Bounds on the width of the lowest band of a planar rotor in the potential −4 cos φ + 3 cos 2φ

A planar rotor has H = (n − g)² + V in units of its rotational constant, with V = −4 cos φ + 3 cos 2φ and n = −i d/dφ on functions of period 2π. A flux of g quanta threads its ring. V has local minima of −3.67 at φ ≈ ±1.23; a local maximum of −1.00 at φ = 0; a local maximum of 7.00 at φ = π. Bound the width of the lowest band, Δ, which is the ground energy at g = ½ minus that at g = 0.

Bounds, including derived ones, are rounded outwards (lower ones down, upper ones up). The relative width of Δ's interval comes from the printed numbers.

Gauging g away makes ψ periodic at g = 0 and antiperiodic at g = ½. Let E₀ be the lowest periodic level, and E₊ and E₋ the lowest even and odd antiperiodic ones, so that Δ = min(E₊, E₋) − E₀. In z = cos φ, V = 6z² − 4z − 3. Each of these states has the sign of a known function G, so μₜ = ∫zᵗ Gψ dφ are moments of a positive measure (Handy and Bessis). Write (H − E)Gh = GR, with primes for d/dz. Then ∫GRψ = 0 for h = zᵗ is their recursion, and their Hankel minors are nonnegative.
For E₀, with G = 1 and μ₀ = 1:
  R = (z² − 1)h″ + zh′ + (6z² − 4z − 3 − E)h
  6μₜ₊₂ − 4μₜ₊₁ + [(t² − 3) − E]μₜ − t(t − 1)μₜ₋₂ = 0
  μ₂ = (3 + E + 4μ₁)/6
  μ₃ = (6 + 2E + 14μ₁ + 3Eμ₁)/18
  μ₄ = (51 + 14E + 3E² + 44μ₁ + 24Eμ₁)/108
  μ₂ − μ₁² = (3 + E + 4μ₁ − 6μ₁²)/6 ≥ 0
For E₊, with G = cos(φ/2) and μ₀ = 1:
  R = (z² − 1)h″ + (2z − 1)h′ + (6z² − 4z − 2.75 − E)h
  6μₜ₊₂ − 4μₜ₊₁ + [0.25(4t² + 4t − 11) − E]μₜ − tμₜ₋₁ − t(t − 1)μₜ₋₂ = 0
  μ₂ = (11 + 4E + 16μ₁)/24
  μ₃ = (34 + 8E + 41μ₁ + 12Eμ₁)/72
  μ₄ = (691 + 104E + 48E² + 608μ₁ + 384Eμ₁)/1728
  μ₂ − μ₁² = (11 + 4E + 16μ₁ − 24μ₁²)/24 ≥ 0
For E₋, with G = sin(φ/2) and μ₀ = 1:
  R = (z² − 1)h″ + (2z + 1)h′ + (6z² − 4z − 2.75 − E)h
  6μₜ₊₂ − 4μₜ₊₁ + [0.25(4t² + 4t − 11) − E]μₜ + tμₜ₋₁ − t(t − 1)μₜ₋₂ = 0
  μ₂ = (11 + 4E + 16μ₁)/24
  μ₃ = (10 + 8E + 41μ₁ + 12Eμ₁)/72
  μ₄ = (307 + 104E + 48E² − 544μ₁ + 384Eμ₁)/1728
  μ₂ − μ₁² = (11 + 4E + 16μ₁ − 24μ₁²)/24 ≥ 0

An h with R > 0 contradicts this, and so excludes E. For G = 1 and E = −2.044,
  h = −z⁸ − 200z⁷ + 90z⁶ + 1900z⁵ + 430z⁴ − 8760z³ − 6356z² + 13812z + 13290
  h′ = −8z⁷ − 1400z⁶ + 540z⁵ + 9500z⁴ + 1720z³ − 26280z² − 12712z + 13812
  h″ = −56z⁶ − 8400z⁵ + 2700z⁴ + 38000z³ + 5160z² − 52560z − 12712
  R = −6z¹⁰ − 1196z⁹ + 1276.956z⁸ + 1431.2z⁷ − 1810.04z⁶ − 196.4z⁵ + 672.92z⁴ − 169.44z³ − 15.664z² + 7.728z + 6.76
R is positive for −1 < z < 1. As h > 0 too, the local energy E + R/h exceeds E, and E₀ > −2.044 (Barta).
For G = 1 and E = −2.0425,
  h = z⁸ + 200z⁷ − 90z⁶ − 2000z⁵ − 460z⁴ + 9300z³ + 6754z² − 14690z − 14115
  h′ = 8z⁷ + 1400z⁶ − 540z⁵ − 10000z⁴ − 1840z³ + 27900z² + 13508z − 14690
  h″ = 56z⁶ + 8400z⁵ − 2700z⁴ − 40000z³ − 5520z² + 55800z + 13508
  R = 6z¹⁰ + 1196z⁹ − 1276.9575z⁸ − 2031.5z⁷ + 2030.175z⁶ + 1155z⁵ − 895.55z⁴ − 360.75z³ + 139.045z² + 35.675z + 7.1125
R is positive for −1 < z < 1, with minimum 1.7 at z ≈ 0.669. Here h < 0, so the local energy E + R/h is below E, and E₀ < −2.0425.
For G = cos(φ/2) and E = −2.041,
  h = z⁸ − 100z⁷ − 200z⁶ + 1200z⁵ + 2140z⁴ − 5740z³ − 10620z² + 9238z + 16910
  h′ = 8z⁷ − 700z⁶ − 1200z⁵ + 6000z⁴ + 8560z³ − 17220z² − 21240z + 9238
  h″ = 56z⁶ − 4200z⁵ − 6000z⁴ + 24000z³ + 25680z² − 34440z − 21240
  R = 6z¹⁰ − 604z⁹ − 728.709z⁸ + 2462.9z⁷ + 425.8z⁶ − 2450.8z⁵ + 522.74z⁴ + 537.66z³ − 142.42z² − 33.742z + 12.81
R is positive for −1 < z < 1, with minimum 3.5 at z ≈ 0.299. Also h > 0, so E₊ > −2.041.
For G = cos(φ/2) and E = −2.0395,
  h = −z⁸ + 100z⁷ + 200z⁶ − 1200z⁵ − 2100z⁴ + 5670z³ + 10500z² − 9140z − 16705
  h′ = −8z⁷ + 700z⁶ + 1200z⁵ − 6000z⁴ − 8400z³ + 17010z² + 21000z − 9140
  h″ = −56z⁶ + 4200z⁵ + 6000z⁴ − 24000z³ − 25200z² + 34020z + 21000
  R = −6z¹⁰ + 604z⁹ + 728.7105z⁸ − 2463.05z⁷ − 186.1z⁶ + 1872.6z⁵ − 187.95z⁴ − 428.535z³ + 59.75z² + 13.97z + 8.9025
R is positive for −1 < z < 1, with minimum 5.8 at z ≈ 0.483. Here h < 0, so the local energy E + R/h is below E, and E₊ < −2.0395.
Together these prove 0.0015 < E₊ − E₀ < 0.0045. The table has the best bounds found as more moments are used, each with an exactly checked h. Diagonalization guides the search for E.

moments up to | E₀ | E₊ | E₋ | Δ | seconds
z⁴ | [−2.73, −0.65] | [−2.41, −1.70] | [−2.26, 0.91] | ≤ 1.03 | 0.07
z⁶ | [−2.17, −1.88] | [−2.074, −1.97] | [−1.47, −1.24] | ≤ 0.2 | 0.07
z⁸ | [−2.051, −2.035] | [−2.0433, −2.0381] | [−1.3473, −1.3390] | ≤ 0.0129 | 0.08
z¹⁰ | [−2.04345, −2.04302] | [−2.04032, −2.04017] | [−1.34379, −1.34362] | [0.00270, 0.00328] | 0.1
z¹² | [−2.0432412, −2.0432342] | [−2.0402565, −2.0402540] | [−1.3436973, −1.3436952] | [0.0029777, 0.0029872] | 0.1
z¹⁶ | [−2.04323772, −2.04323771] | [−2.04025510, −2.04025509] | [−1.34369635, −1.34369634] | [0.00298261, 0.00298263] | 0.2

The last interval for Δ has a width of 6.7×10⁻⁶ times its midpoint. At g = ½ the ground state is even about φ = 0 in this gauge, and the first excitation energy lies in [0.69655874, 0.69655876].

The same method gives Δ as the moment of inertia is scaled, with V and the unit of energy kept.

factor | Δ
0.5 | [0.030842, 0.030859]
1 | [0.00298261, 0.00298263]
2 | [0.000131225, 0.000131252]
3 | [0.00001195195, 0.00001195207]